Classical Heisenberg spins on the hcp lattice, with J₁, J₁′, J₃ and J₄′

The infinite hcp lattice consists of the integer points (x, y, z) with x − y ≡ 0 mod 3 for even z and x − y ≡ 1 mod 3 for odd z, with metric R² = x² + xy + y² + 2z². Each site has a classical unit vector S in three dimensions, and H = Σ J Sᵢ·Sⱼ, counting each pair once, with couplings labelled by symmetry class.

class | R² | example | pairs per site
1 | 3 | (0,0,0) to (1,1,0), Δz = 0 | 3
1′ | 3 | (0,0,0) to (1,0,1), Δz = ±1 | 3
3 | 8 | (0,0,0) to (0,0,2) | 1
4′ | 9 | (0,0,0) to (3,0,0), Δz = 0 | 3

Bound the ground-state energy per site, E₀, for (J₁, J₁′, J₃, J₄′) = (8, −9, 1, 2), (5, 2, 1, 2), (8, 7, 2, 1) and (−20, 21, −11, 22).

Decimal bounds are rounded outwards (lower ones down, upper ones up). The field that saturates the spins is rounded up, and gaps come from the printed bounds.

The Luttinger–Tisza method relaxes |S| = 1 on every site to ⟨|S|²⟩ = 1 on average. The energy is then a quadratic form in Fourier modes, so E₀ ≥ min λ(k), where λ is the lowest eigenvalue of Λ = ½ Σ J e^(ik·r), summed over the separations r from one sublattice to another. Here k·r = ux + vy + wz, and the sublattices are those of (0,0,0) and (1,0,1). The nonzero upper entries are
Λ₁₁ = Λ₂₂ = J₁(cos(2u−v) + cos(u+v) + cos(u−2v)) + J₃ cos 2w + J₄′(cos 3u + cos(3u−3v) + cos 3v)
Λ₁₂ = (1/2)J₁′(e^(i(u+w)) + e^(i(u−w)) + e^(i(−v+w)) + e^(i(−v−w)) + e^(i(−u+v+w)) + e^(i(−u+v−w)))

Symmetric points of the zone, with some exact eigenvalues, are:
k₁ = (0°, 0°, 0°): 3J₁ − 3J₁′ + J₃ + 3J₄′, 3J₁ + 3J₁′ + J₃ + 3J₄′
k₂ = (0°, 0°, 90°): 3J₁ − J₃ + 3J₄′ (×2)
k₃ = (120°, 0°, 0°): (2J₃ + 6J₄′ − 3J₁)/2 (×2)
k₄ = (60°, −60°, 0°): J₃ − J₁ − J₁′ − J₄′, J₁′ + J₃ − J₁ − J₄′
k₅ = (120°, 0°, 90°): (6J₄′ − 3J₁ − 2J₃)/2 (×2)
k₆ = (120°, 60°, 90°): −J₁ − J₃ − J₄′ (×2)

For (8, −9, 1, 2), in terms of each class's mean C = ⟨Sᵢ·Sⱼ⟩, the energy per site is E = 24C₁ − 27C₁′ + C₃ + 6C₄′ ≥ −58. A squared sum of the spins a, b, c, … of a cluster is never negative, and averaging it over the cluster's symmetry images constrains these means. Brackets give the classes of its pairs. Elaborate squares can do better than simple ones, but are listed only where they match the best bound from λ.
On the regular tetrahedron a (2,−1,0), b (0,0,0), c (1,1,0), d (1,0,1) [ab, ac, bc in class 1; ad, bd, cd in 1′], ⟨|a + b + c − d|²⟩ = 4 + 6C₁ − 6C₁′, so L₁ = 2 + 3C₁ − 3C₁′ ≥ 0.
On the triangular bipyramid a (1,0,−1), b (2,−1,0), c (0,0,0), d (1,1,0), e (1,0,1) [bc, bd, cd in 1; ab, ac, ad, be, ce, de in 1′; ae in 3], L₂ = ⟨|b + c + d − a − e|²⟩ = 5 + 6C₁ − 12C₁′ + 2C₃ ≥ 0.
On the centred triangle a (0,0,0), b (3,0,0), c (1,1,0), d (0,3,0) [ac, bc, cd in 1; ab, ad, bd in 4′], ⟨|a + b + c + d|²⟩ = 4 + 6C₁ + 6C₄′, so L₃ = 2 + 3C₁ + 3C₄′ ≥ 0. So E + 39/2 = 3L₁ + (3/2)L₂ + 2L₃ + 2(1 − C₃) ≥ 0.
In floating point, λ = 4, 29, −5, −18, −7, −11 at the symmetric points. The least found is −18.5155, at k = (48°, −48°, 0°). A grid of N steps along each reciprocal period misses at most B(2π/N)²/8, where B sums bounds on Λ's second derivatives in those phases. With B = 303/4, the grids N = 8, 64, 8192 (refined only where needed, in interval arithmetic) have the least λ = −18.4048, −18.5089, −18.5155, and so prove E₀ ≥ −24.3, −18.601, −18.5156, in 0.7 s.
Coplanar spins at azimuth k·r + φ on the site at r (one φ for each sublattice), with k = (48°, −48°, 0°), φ = (0°, −21.7°), all at polar angle 90° (as whenever none is given), have C = (−0.20601, 0.44271, 1, −0.43634) and E ≤ −18.5154. So −18.5156 ≤ E₀ ≤ −18.5154. Relative to the size of the upper bound, the gaps were 213% (bonds), 5.3% (squares) and 0.0011% (Luttinger–Tisza, all from the grid and rounding). The lower bound used only ⟨|S|²⟩ = 1, so it holds for every mode. The uniform mode has eigenvalue 4, so at magnetization M, E ≥ −18.5156 + 22.5156M², and a field h ≥ 45.04, which adds −hM, saturates the spins.

For (5, 2, 1, 2), E = 15C₁ + 6C₁′ + C₃ + 6C₄′ ≥ −28.
On the rhombus a (2,−1,0), b (0,0,0), c (3,0,0), d (1,1,0) [ab, ac, ad, bd, cd in 1; bc in 4′], ⟨|a + b + c + d|²⟩ = 4 + 10C₁ + 2C₄′, so L₄ = 2 + 5C₁ + C₄′ ≥ 0.
On the sites of L₂, L₅ = ⟨|a + b + c + d + e|²⟩ = 5 + 6C₁ + 12C₁′ + 2C₃ ≥ 0. So E + 17/2 = (3/2)L₃ + (3/2)L₄ + (1/2)L₅ ≥ 0.
Here λ = 16, 20, −1/2, −8, −5/2, −8 at the symmetric points. The least found is −17/2, at k = (120°, 60°, 60°).
Coplanar spins with k = (180°, 0°, 60°), φ = (0°, 0°) have C = (−1/3, −1/6, −1/2, −1/3) and E = −17/2. So E₀ = −17/2. The gaps were 229% (bonds) and 0 (squares).

For (8, 7, 2, 1), E = 24C₁ + 21C₁′ + 2C₃ + 3C₄′ ≥ −50.
On the sites of L₁, ⟨|a + b + c + d|²⟩ = 4 + 6C₁ + 6C₁′, so L₆ = 2 + 3C₁ + 3C₁′ ≥ 0. So E + 15 = (1/2)L₃ + (3/2)L₄ + L₅ + 3L₆ ≥ 0.
Here λ = 8, 25, −7, −14, −11, −11 at the symmetric points. The least found is −14.0625, at k = (60°, −60°, 29°). With B = 727/12, the grids N = 8, 64, 8192 have the least λ = −14.0529, −14.0623, −14.0625, and so prove E₀ ≥ −18.8, −14.136, −14.0626, in 2 s.
Coplanar spins with k = (60°, −60°, 29°), φ = (0°, 120°) have C = (−1/3, −0.2915399, 0.5299193, −1/3) and E ≤ −14.0624. So −14.0626 ≤ E₀ ≤ −14.0624. The gaps were 256% (bonds), 6.7% (squares) and 0.0014% (Luttinger–Tisza, all from the grid and rounding).

For (−20, 21, −11, 22), E = −60C₁ + 63C₁′ − 11C₃ + 66C₄′ ≥ −200.
On the sites of L₃, ⟨|a + b − c + d|²⟩ = 4 − 6C₁ + 6C₄′, so L₇ = 2 − 3C₁ + 3C₄′ ≥ 0.
On the sites of L₃, L₈ = ⟨|a + b − 2c + d|²⟩ = 7 − 12C₁ + 6C₄′ ≥ 0.
On the sites of L₁, L₉ = ⟨|a + b + c + 2d|²⟩ = 7 + 6C₁ + 12C₁′ ≥ 0. So E + 209/2 = (27/2)L₇ + (17/4)L₈ + (21/4)L₉ + 11(1 − C₃) ≥ 0.
Here λ = −68, 17, 85, −34, 107, 9 at the symmetric points. The least found is −101.1067, at k = (27°, −27°, 0°). With B = 1595/4, the grids N = 8, 64, 8192 have the least λ = −99.9574, −101.0340, −101.10666, and so prove E₀ ≥ −130.8, −101.52, −101.1067, in 0.5 s.
Coplanar spins with k = (27°, −27°, 0°), φ = (0°, 177.6°) have C = (0.437623, −0.790621, 1, −0.212729) and E ≤ −101.1066. So −101.1067 ≤ E₀ ≤ −101.1066. The gaps were 98% (bonds), 3.4% (squares) and 0.000099% (Luttinger–Tisza, all from the grid and rounding).